Partition function of an Ising spin glass on a 3×5 cylinder

Spins σ = ±1 on sites a to o have H = −ΣJσσ′ over 27 bonds.
J = 1: af, ak, cd, ej, fg, hm, in, no
J = −1: ab, bl, di, dn, eo, fk, hi, jo, kl, mn
J = 3: bg, ch, cm, ij
J = −3: bc, de, gh, gl, lm
Bound ln Z at kT = 2.

Bounds are rounded outwards (lower ones down, upper ones up), and the gaps between them come from the printed numbers.

As a trial state, keep only the tree ak, bg, bl, cd, ch, cm, de, di, dn, fg, gh, ij, jo, kl. Correlations multiply along it, with t₁ = tanh(1/2) = 0.4621 and t₃ = tanh(3/2) = 0.9051, so the other bonds' J⟨σσ⟩ are: ab via kl, −t₁³; af via klbg, t₁⁴t₃; bc via gh, 3t₃³; ej via di, t₁t₃²; eo via dij, t₁²t₃²; fk via gbl, −t₁³t₃; gl via b, 3t₁t₃; hi via cd, t₁²t₃; hm via c, t₃²; in via d, t₁²; lm via bghc, −3t₁t₃⁴; mn via cd, t₁²t₃; no via dij, −t₁³t₃. Gibbs–Bogoliubov adds (t₁² + 3t₁t₃ + t₃² − t₁³ + 2t₁²t₃ + t₁t₃² + 3t₃³ − 2t₁³t₃ + t₁²t₃² + t₁⁴t₃ − 3t₁t₃⁴)/T to 15 ln 2 + 8 ln cosh(1/2) + 6 ln cosh(3/2), so ln Z ≥ 18.633. Retuning the tree's correlations gives 19.431, with di moving most, to −0.95.

If a random tree contains each bond with probability ρ, then H is the mean of tree models with couplings J/ρ, and convexity bounds ln Z from above. With the two trees
ak, bl, cd, ch, de, di, eo, fg, gh, gl, in, jo, kl, lm
ab, af, bc, bg, cm, dn, ej, fk, gl, hi, hm, ij, mn, no
equally likely, ln Z ≤ 15 ln 2 + 9 ln cosh(1) + 4 ln cosh(3) + ln cosh(3/2) ≤ 24.394. Weighting all spanning trees by Π|J| makes ρ = |J| times the effective resistance: it runs from about 0.25 on hm to about 0.78 on de. The unrounded values give 24.216.

Any n sites can hold Σρ ≤ n − 1, and within that limit the best ρ evens out |J|/ρ. Taking the densest part each time, and then contracting it, gives the bonds among b, c, g, h, l, m, with Σ|J| = 23 for five tree bonds; then de, with Σ|J| = 3 for one tree bond; then ij, with Σ|J| = 3 for one tree bond; then cd, di, dn, ej, eo, hi, in, jo, mn, no, with Σ|J| = 10 for four tree bonds; then the rest, with Σ|J| = 6 for three tree bonds. So ln Z ≤ 15 ln 2 + 5 ln cosh(23/10) + 2 ln cosh(3/2) + 4 ln cosh(5/4) + 3 ln cosh(1) ≤ 24.037, whatever the signs.

Splitting Z by the relative signs of some spins merges them into one, which feels the sum of their fields. Each line bounds one branch's ln Z with its own best ρ, after any constant ΣJσσ′/T among the merged spins.
b = m: field −a + 3g + h − 4l − n; 14 ln 2 + 2 ln cosh(5/2) + ln cosh(2) + 3 ln cosh(3/2) + 4 ln cosh(5/4) + 3 ln cosh(1) ≤ 21.067
b = −m: field −a − 6c + 3g − h + 2l + n; 14 ln 2 + ln cosh(3) + 3 ln cosh(5/2) + 2 ln cosh(3/2) + 4 ln cosh(5/4) + 3 ln cosh(1) ≤ 23.010
b = m = g: field −a + f − 2h − 7l − n; 3/2 + 13 ln 2 + ln cosh(7/2) + 3 ln cosh(3/2) + 5 ln cosh(6/5) + 3 ln cosh(1) ≤ 20.155
b = m = −g: field −a − f + 4h − l − n; −3/2 + 13 ln 2 + ln cosh(2) + 3 ln cosh(3/2) + 4 ln cosh(5/4) + 4 ln cosh(7/8) ≤ 15.314
b = −m = g: field −a − 6c + f − 4h − l + n; 3/2 + 13 ln 2 + 2 ln cosh(13/4) + 2 ln cosh(3/2) + 4 ln cosh(5/4) + 4 ln cosh(7/8) ≤ 21.250
b = −m = −g: field −a − 6c − f + 2h + 5l + n; −3/2 + 13 ln 2 + ln cosh(3) + 2 ln cosh(5/2) + 2 ln cosh(3/2) + 4 ln cosh(5/4) + 3 ln cosh(1) ≤ 19.003
The table sums Z over these branches and those of further splits, giving each its own retuned tree for the lower bound. The spins are picked greedily for the upper bound, in an untimed search. Gaps are relative to ln Z − 15 ln 2, which by enumeration is 9.481.
spins merged | ln Z ≥ | ln Z ≤ | gap | time
bm | 19.532 | 23.144 | 38% | 0.2 s
bmg | 19.578 | 21.617 | 22% | 0.3 s
bmgk | 19.755 | 21.163 | 15% | 0.5 s
bmgka | 19.775 | 20.847 | 11% | 0.9 s
bmgkai | 19.820 | 20.728 | 9.6% | 1 s
bmgkaio | 19.855 | 20.492 | 6.7% | 3 s
bmgkaiod | 19.873 | 20.042 | 1.8% | 4 s

Of five rings of 3 bonds, afk is frustrated; of twelve rings of 4 bonds, abgf, ablk, bcml, deon, fglk, ghml and ijon are frustrated. Enumeration gives the levels −33 (×8), −31 (×20), −29 (×36), −27 (×72), … and ln Z = 19.878. Bethe's choice ρ = 1 gives 20.258, which the bounds already show to be too high. At other temperatures, without branching, ln Z is bounded as follows.
T | tree ≥ | exact | reweighted ≤
8 | 10.98 | 11.19 | 11.61
4 | 12.91 | 13.36 | 14.78
1 | 34.98 | 35.45 | 45.78
1/2 | 67.46 | 68.13 | 90.70